Jaynes–Cummings–Hubbard model on the sawtooth chain at filling 1/2

Each site of the infinite sawtooth chain (a base chain of A sites, with a tip B joined to both ends of each base bond) holds any number of photons a, and one two-level atom with lowering operator σ, so that n = a†a + σ†σ counts excitations. An A site (1/2 of all) has 2 tip bonds and 2 base bonds, and a B site has 2 tip bonds.
H = −Σ_tip K_ij − ½ Σ_base K_ij + Σ u_i, with K_ij = a_i†a_j + h.c. and u = 5σ†σ − 10(a†σ + σ†a).
Bound e, the lowest energy per site at mean density ⟨n⟩ = 1/2.

Bounds and percentage ranges are rounded outwards (lower ends down, upper ends up), and the tail's coefficients down. Gaps and other percentages come from the printed numbers.

Anderson's bound writes H as a sum of overlapping cluster Hamiltonians h, each at least its lowest level. A chemical potential handles the density: replacing u by v = u + 8.7n shifts e by 4.35. Each h conserves N = Σ n, so small N can be diagonalized (levels at or near the minimum are rounded down, to certified floors). For the tail of large N, h is bounded by a sum of one-site floors, since ±K_ij ≤ n_i + n_j, and a tangent to the lower polariton, 5/2 − √(25/4 + 100n), gives u ≥ −81/23 − (100/23)n.
A tip bond, from A to B, has h = −K₁₂ + (1/3)v₁ + ½v₂. For N = 0…6 the lowest levels are 0, −0.281, −0.124, 0.588, 1.567, 2.713, 3.98. For whole n the floor is (311/690)n − 27/23 ≥ 0.44n − 27/23 on A and (541/460)n − 81/46 ≥ 0.44n − 81/46 on B, so h ≥ 0.44N − 135/46, which is at least 0.1452 from N = 7 on.
A base bond has h = −½K₁₂ + (1/6)(v₁ + v₂). For N = 0…4 the lowest levels are 0, −0.1784, −0.173, 0.044, 0.372. For whole n the floor is 0.22536n − 27/46 ≥ 0.2n − 27/46 on each end, so h ≥ 0.2N − 27/23, which is at least −0.174 from N = 5 on.
So e ≥ −4.35 − 0.281 + 1/2 × (−0.1784) ≥ −4.721.

For the star of bonds around an A site, let h be 0.73u + 6.5n at the centre, plus the mean of u + 8.77n − 2K over its 2 tip neighbours, plus the mean of 0.27u + 2.27n − 0.5K over its 2 base neighbours. For N = 0…5 the lowest levels are 0, −0.345, −0.4392, −0.429, −0.313, −0.024, and none is below 0.386 from there to N = 23. For whole n the floor is (19/23)n − 2.5709 ≥ 0.28n − 2.5709 on the centre, 1.211n − 81/46 ≥ 0.28n − 81/46 on each of 2 tips and 0.29804n − 0.47544 ≥ 0.28n − 0.47544 on each of 2 tips, so h ≥ 0.28N − 7.0436, which is at least −0.3236 from N = 24 on. The stars add up to H with u replaced by u + 8.77n, so e ≥ −4.385 + 1/2 × (−0.4392) ≥ −4.605.

Trial states bound e from above. The best Gutzwiller product of one-site states that was found has probabilities P(0), P(1), … ≈ 0.495, 0.449, 0.053, 0.003, <0.001, … with |⟨a⟩| = 0.60 and |⟨σ⟩| = 0.35 on A, and 0.591, 0.382, 0.026, 0.001, <0.001, … with |⟨a⟩| = 0.52 and |⟨σ⟩| = 0.33 on B. From its unrounded amplitudes, on-site energy −3.717 and hopping −0.809 give e ≤ −4.526. Products of clusters of 2 sites, holding 1/2 of the tip bonds, give −4.534. Matrix-product states of bond dimension 2, 4, 8 and 12 give −4.562, −4.567, −4.567 and −4.567.

In the table, a cluster's bonds first have equal weights within a class, each with its share of its ends. Then each u, n and bond gets its own weight. The chemical potential is optimized for every entry. Sectors up to the listed N (lower for a row's smaller clusters) are certified one by one, on symmetric states, which hold the lowest level by Perron–Frobenius. A star's rim is the bonds among its tips. An asterisk means that the tail's floor is reached, so a higher N could do better. Gaps from the reweighted bounds to −4.567 are relative to T = 0.809, the size of the hopping energy in the matrix-product state.
clusters | sites | N ≤ | states in the largest sector | e ≥ (equal) | e ≥ (reweighted) | gap | seconds
bonds | 2, 2 | 18 | 72 | −4.720 | −4.719 | 19% | 0.3
pairs of adjacent bonds of one class | 3, 3, 3 | 14 | 407 | −4.638 | −4.626 | 7.3% | 3
triangles | 3 | 11 | 254 | −4.623 | −4.623 | 6.9% | 0.2
stars | 5, 3 | 22 | 86164 | −4.751* | −4.602* | 4.3% | 59
stars with their rims | 5, 3 | 22 | 158028 | −4.609 | −4.594* | 3.3% | 70

For the stars with their rims, leaving the weights of n, of u or of the bonds unoptimized gives −4.605, −4.605 or −4.605. With all weights free, also making equivalent sites agree on every P(n) up to n = 4 adds nothing visible. Thus −4.594 ≤ e ≤ −4.567, and the Gutzwiller bound is too high by 5.0% to 8.5% of T.

With the hopping scaled by s, using reweighted triangles:
s | e ≥ | Gutzwiller e ≤
1/4 | −4.052 | −4.015
1/2 | −4.226 | −4.159
3/4 | −4.418 | −4.332
5/4 | −4.837 | −4.735
3/2 | −5.058 | −4.954
2 | −5.560 (limited by the tail) | −5.416
As e is concave in s, the true hopping energy at s = 1 is at least (−5.058 + 4.567)/0.5 = −0.982 and at most (−4.567 + 4.052)/0.75 < −0.686.